Lower bounds from smaller clusters, for t μ⁺ d̄ K⁻

Four point charges move in continuous three-dimensional space, with H = Σ pᵢ²/2mᵢ + Σᵢ<ⱼ qᵢqⱼ/rᵢⱼ and ħ = 1. Particles 1 to 4 are t, d̄, K⁻, μ⁺, with charges +1, −1, −1, +1 and masses 26.58, 17.75, 4.672, 1 in muon masses, so that energies are in muonic hartree. Only Coulomb forces act, and nothing decays. E is the bottom of the spectrum, at zero total momentum. Labels such as 12 name groups of particles. Bound E by splitting H.

Bounds are rounded outwards (lower ones down, upper ones up), with the hydrogen molecules' inverse masses rounded down. Gaps, and percentages of them, come from the printed numbers.

If H is split into pieces, E is at least the sum of their ground energies. An attraction −g/r with kinetic energy νk²/2, where the momentum k is conjugate to the separation, has the ground energy −g²/(2ν). An isolated pair has ν = 1/mᵢ + 1/mⱼ:
attracting pairs | g | ν | energy alone
12 | 1 | 1/26.58 + 1/17.75 | −5.321
13 | 1 | 1/26.58 + 1/4.672 | −1.987
24 | 1 | 1/17.75 + 1 | −0.4733
34 | 1 | 1/4.672 + 1 | −0.4118

Drop the repulsions (14, 23) and divide each particle's kinetic energy equally among its attractions. Rounded down, the pairs get ν₁₂ = 0.04698; ν₁₃ = 0.1258; ν₂₄ = 0.5281; ν₃₄ = 0.6070, so E ≥ −½[1/0.04698 + 1/0.1258 + 1/0.5281 + 1/0.6070] ≥ −16.388. Better, particle 1 gives all to 12; 2 gives all to 12; 3 gives all to 13; 4 gives 0.5 to 24 and 0.5 to 34. Then ν₁₂ = 0.09396; ν₁₃ = 0.2140; ν₂₄ = ν₃₄ = 0.5, and E ≥ −½[1/0.09396 + 1/0.2140 + 2 × 1/0.5] ≥ −9.658.

At zero total momentum p₁ can be eliminated, and any combination Σcₙpₙ with cⱼ − cᵢ = 1 (and c₁ = 0) is conjugate to the separation of i and j. A semidefinite program picks
k₁₂ = p₂ + 0.293p₃ + 0.441p₄, ν₁₂ = 0.0931
k₁₃ = 0.046p₂ + p₃ + 0.273p₄, ν₁₃ = 0.234
k₂₄ = −0.015p₂ + 0.039p₃ + 0.985p₄, ν₂₄ = 0.562
k₃₄ = 0.004p₂ − 0.117p₃ + 0.883p₄, ν₃₄ = 0.583
To three decimals, Σνk² is 0.094p₂² + 0.251p₃² + 1.035p₄² + 0.075p₂·p₃ + 0.076p₂·p₄ + 0.075p₃·p₄, and twice the kinetic energy is 0.094p₂² + 0.252p₃² + 1.038p₄² + 0.075p₂·p₃ + 0.075p₂·p₄ + 0.075p₃·p₄. Unrounded, the latter minus the former is positive semidefinite. So E ≥ −½[1/0.0931 + 1/0.234 + 1/0.562 + 1/0.583] ≥ −9.255.

A triple can also keep part of a repulsion. Each takes a positive part of the kinetic form, which fixes its three ν (rounded here, with their shares of the isolated values; the rest of each is spent in triples that lack that pair). Its energy is at least inf (hφ)/φ for its Hamiltonian h and any φ > 0 (Barta). Here log φ is a polynomial of 255 terms in compactified distances, and Bernstein expansions verify the infimum. With optimized shares:
123: potential −0.54/r₁₂ − 0.98/r₁₃ + 0.97/r₂₃, with ν₁₂ = 0.05067 (54%), ν₁₃ = 0.16688 (66%), ν₂₃ = 0.06411 (24%). Its pair 12 alone would have −2.877, and the triple is above −2.8931.
124: potential −0.46/r₁₂ − 0.97/r₂₄ + 0.97/r₁₄, with ν₁₂ = 0.04329 (46%), ν₂₄ = 0.19249 (18%), ν₁₄ = 0.05655 (5.4%). Its pair 12 alone would have −2.444, and the triple is above −2.4685.
134: potential −0.02/r₁₃ − 0.56/r₃₄ + 0.03/r₁₄, with ν₁₃ = 0.02970 (12%), ν₃₄ = 0.67751 (56%), ν₁₄ = 0.44686 (43%). Its pair 34 alone would have −0.2314, and the triple is above −0.2332.
234: potential −0.03/r₂₄ − 0.44/r₃₄ + 0.03/r₂₃, with ν₂₄ = 0.3574 (34%), ν₃₄ = 0.5333 (44%), ν₂₃ = 0.0176 (6.5%). Its pair 34 alone would have −0.1815, and the triple is above −0.1819.
So E ≥ −2.8931 − 2.4685 − 0.2332 − 0.1819 ≥ −5.777.

Alternatively, keep all six forces. At each distance R of its nuclei, a hydrogen molecule's electrons lie above the clamped curve W(R), which includes 1/R and is bounded below separately. Let −ε(s) be the resulting lower bound on the nuclear motion sk²/2 + W, so that ε(0) = 1.1746. Let 2 and 3 play the molecule's electrons, with an inverse mass of at least a = 0.05633, and keep only the relative motion of 1 and 4, whose inverse masses, rounded down, add up to ν = 1.03762. Scaling gives s = ν/a ≥ 18, and E ≥ −ε/a = −1.0118/0.05633 ≥ −17.963. Better, give a share θ of the whole potential to this molecule, with a = 0.05633, and the rest to a second, of opposite charges, in which 1 and 4 play the electrons, with inverse mass b = 0.03762. What is left lets the nuclei vibrate with s = (1.03762 − 2b)/a ≥ 17 and (0.27033 − 2a)/b ≥ 4.1. So E ≥ −1.0118θ²/a − 1.0118(1 − θ)²/b, whose maximum, near θ = 0.600, is at least −10.770. The value ε = 1.0118 isn't set by the well, but is all that is proved about W beyond R = 170.

From above, the separately calculated fragments 12 + 34 give E ≤ −5.733, which 200 correlated Gaussians don't improve. Relative to that energy:
pieces | E ≥ | gap | seconds
pairs, equal shares | −16.388 | 186% | –
pairs, tuned shares | −9.658 | 68% | –
pairs, mixed momenta | −9.255 | 61% | 0.03
triples | −5.777 | 0.77% | 68
one hydrogen molecule | −17.963 | 213% | –
two hydrogen molecules | −10.770 | 88% | –
Thus −5.777 ≤ E ≤ −5.733, from the row for triples. Triples close 99% of the gap that pairs leave.

The rest is uncertified. The triples' own trial energies add up to −5.735, so up to about 95% of their gap comes from bounding them, and the rest from the splitting. With the repulsions dropped, the best triples would give about −9.15. The last column is the loss, relative to |E|, of the best splitting without that triple and its copies.
triple | loss without it
123 | 31%
124 | 9.1%
134 | under 0.5%
234 | under 0.5%